A particle in a floor plan of 14 rectangles

· · A B · ·
C · D E F G
H I J K L ·
· M N · · ·

The columns are 3, 3, 1, 4, 2 and 1 wide, and the rows, from the top, 4, 1, 4 and 3 high. Bound the lowest eigenvalue λ of the continuum −∇² in the lettered region, with ψ = 0 on its walls. Where is the coarse lower bound's slack?

Bounds are rounded outwards (lower ones down, upper ones up). Gaps come from the printed bounds.

Enlarging the region lowers λ, so the enclosing 14×12 box gives λ ≥ π²(1/196 + 1/144) ≥ 0.1188. Rounding it into a disc of the same area 95 also lowers it (Faber–Krahn), so λ ≥ 2.4048²π/95 ≥ 0.1912. Along a wall-to-wall chord of length ℓ, the kinetic energy is at least π²/ℓ² per unit probability. Summed over the axis-parallel chords through a point, 1/ℓ² is 1/169 + 1/144 = 313/24336 in J; 1/169 + 1/81 = 250/13689 in K; 1/144 + 1/64 = 13/576 in D; 1/169 + 1/49 = 218/8281 in I; 1/81 + 1/64 = 145/5184 in E; 1/169 + 1/25 = 194/4225 in H and L; and no less in A, B, C, F, G, M and N. So λ ≥ 313π²/24336 ≥ 0.1269.

The inscribed 5×9 rectangle ABDEJK gives λ ≤ 106π²/2025 ≤ 0.5167. A better trial state mixes the normalized ground states of four rectangles, each extended by zero: u₁ on ABDEJK (5×9, level 0.5167), u₂ on DEFJKL (7×5, level 0.5963), u₃ on HIJKL (13×4, level 0.6753) and u₄ on IJMN (4×7, level 0.8183). Where they overlap, (∫uᵢuⱼ, ∫∇uᵢ·∇uⱼ) is (0.580, 0.188) for u₁u₂; (0.351, 0.0634) for u₁u₃; (0.0112, −0.0611) for u₁u₄; (0.607, 0.276) for u₂u₃; (0.0129, −0.0698) for u₂u₄; (0.449, 0.117) for u₃u₄. These are rounded to the safe side, and ψ = 10u₁ + 5u₂ + 4u₃ + 3u₄ has ∫ψ² ≥ 272.195 and ∫|∇ψ|² ≤ 116.707, so λ ≤ 0.4288.

Hersch's method gives each shared edge its own number p, and adds p∫ψ² over that edge to the energy on one side and −p∫ψ² on the other, which changes nothing in total. Each rectangle then separates into intervals with these Robin coefficients at their ends (∞ at walls), and λ is at least the lowest rectangle's level. The table gives each interval's two coefficients and its ground state, with rounded constants and coordinates measured within the rectangle, and adds up the exact levels, each rounded down.

rectangle | x ends: ground state | y ends: ground state | level ≥
A | (∞, −0.88): sin(0.593x) | (−0.27, ∞): sinh(0.123(4−y)) | 0.351 − 0.016 = 0.335
B | (0.88, ∞): sin(0.630(4−x)) | (−0.33, ∞): sinh(0.253(4−y)) | 0.396 − 0.064 = 0.332
C | (∞, ∞): sin(πx/3) | (−1.24, ∞): sinh(0.869(1−y)) | 1.096 − 0.756 = 0.340
D | (∞, −0.6): sin(1.05x) | (−0.73, 0.27): cosh(0.877(1−y) + 0.32) | 1.108 − 0.770 = 0.338
E | (0.6, 1.13): sin(0.505(4−x) + 0.42) | (−0.18, 0.33): cos(0.294y + 0.55) | 0.255 + 0.086 = 0.341
F | (−1.13, 3.1): sinh(1.12(2−x) + 0.38) | (−0.4, ∞): sin(1.26(1−y)) | −1.250 + 1.598 = 0.348
G | (−3.1, ∞): sinh(3.09(1−x)) | (∞, ∞): sin(πy) | −9.531 + 9.869 = 0.338
H | (∞, −0.43): sinh(0.320x) | (∞, 1.24): sin(0.663y) | −0.103 + 0.439 = 0.336
I | (0.43, −0.18): sin(0.0689x + 0.16) | (0.51, ∞): sin(0.574(4−y)) | 0.004 + 0.329 = 0.333
J | (0.18, −0.09): cos(0.268x − 0.59) | (0.98, 0.73): sin(0.512y + 0.48) | 0.071 + 0.262 = 0.333
K | (0.09, 0.48): sin(0.316(4−x) + 0.58) | (∞, 0.18): sin(0.482y) | 0.100 + 0.232 = 0.332
L | (−0.48, ∞): sin(0.173(2−x)) | (∞, 0.4): sin(0.550y) | 0.029 + 0.302 = 0.331
M | (∞, 0.53): sin(0.732x) | (∞, −0.51): sinh(0.443y) | 0.536 − 0.197 = 0.339
N | (−0.53, ∞): sin(1.13(1−x)) | (∞, −0.98): sinh(0.974y) | 1.284 − 0.950 = 0.334

Hence λ ≥ 0.331, set by L. Subdividing tightens this. Each row below uses the optimal p on its grid for the lower bound, and Rayleigh–Ritz with piecewise biquadratic functions for the upper one. Graded parts grow as 1:3:5:… from both ends.

parts per side | numbers p | functions | lower | upper | gap/upper | time
1 | 17 | 35 | 0.334 | 0.380 | 12% | 10 ms
2 equal | 90 | 181 | 0.350 | 0.374 | 6.4% | 30 ms
4 equal | 404 | 809 | 0.360 | 0.372 | 3.2% | 60 ms
8 equal | 1704 | 3409 | 0.3656 | 0.3703 | 1.3% | 0.2 s
8 graded | 1704 | 3409 | 0.3674 | 0.3699 | 0.68% | 0.2 s
16 graded | 6992 | 13985 | 0.36904 | 0.36973 | 0.19% | 0.8 s

The certificate's 0.331 closes 78% of the gap between Faber–Krahn's 0.1912 and the upper bound 0.36973.

With undivided rectangles, the best p makes all 14 levels equal, and their Lagrange multipliers act as probabilities. On the best trial state the 14 inequalities have a total slack of 0.36973 − 0.334 ≈ 0.036. The shares, uncertified, are:

rectangle | multiplier | trial probability | slack
K | 41.4% | 47.7% | 17.6%
E | 12.4% | 13.4% | 12.3%
B | 11.0% | 12.9% | 3.6%
I | 15.2% | 10.2% | 18.0%
J | 10.8% | 8.6% | 40.2%
L | 2.7% | 3.3% | 0.4%
M | 2.8% | 1.3% | 0.5%
H | 1.6% | 0.8% | 2.4%
D | 0.7% | 0.7% | 2.1%
A | 0.6% | 0.6% | <0.1%
F | 0.3% | 0.3% | 1.7%
N | 0.4% | 0.2% | 1.0%
the other two together | 0.1% | <0.1% | 0.2%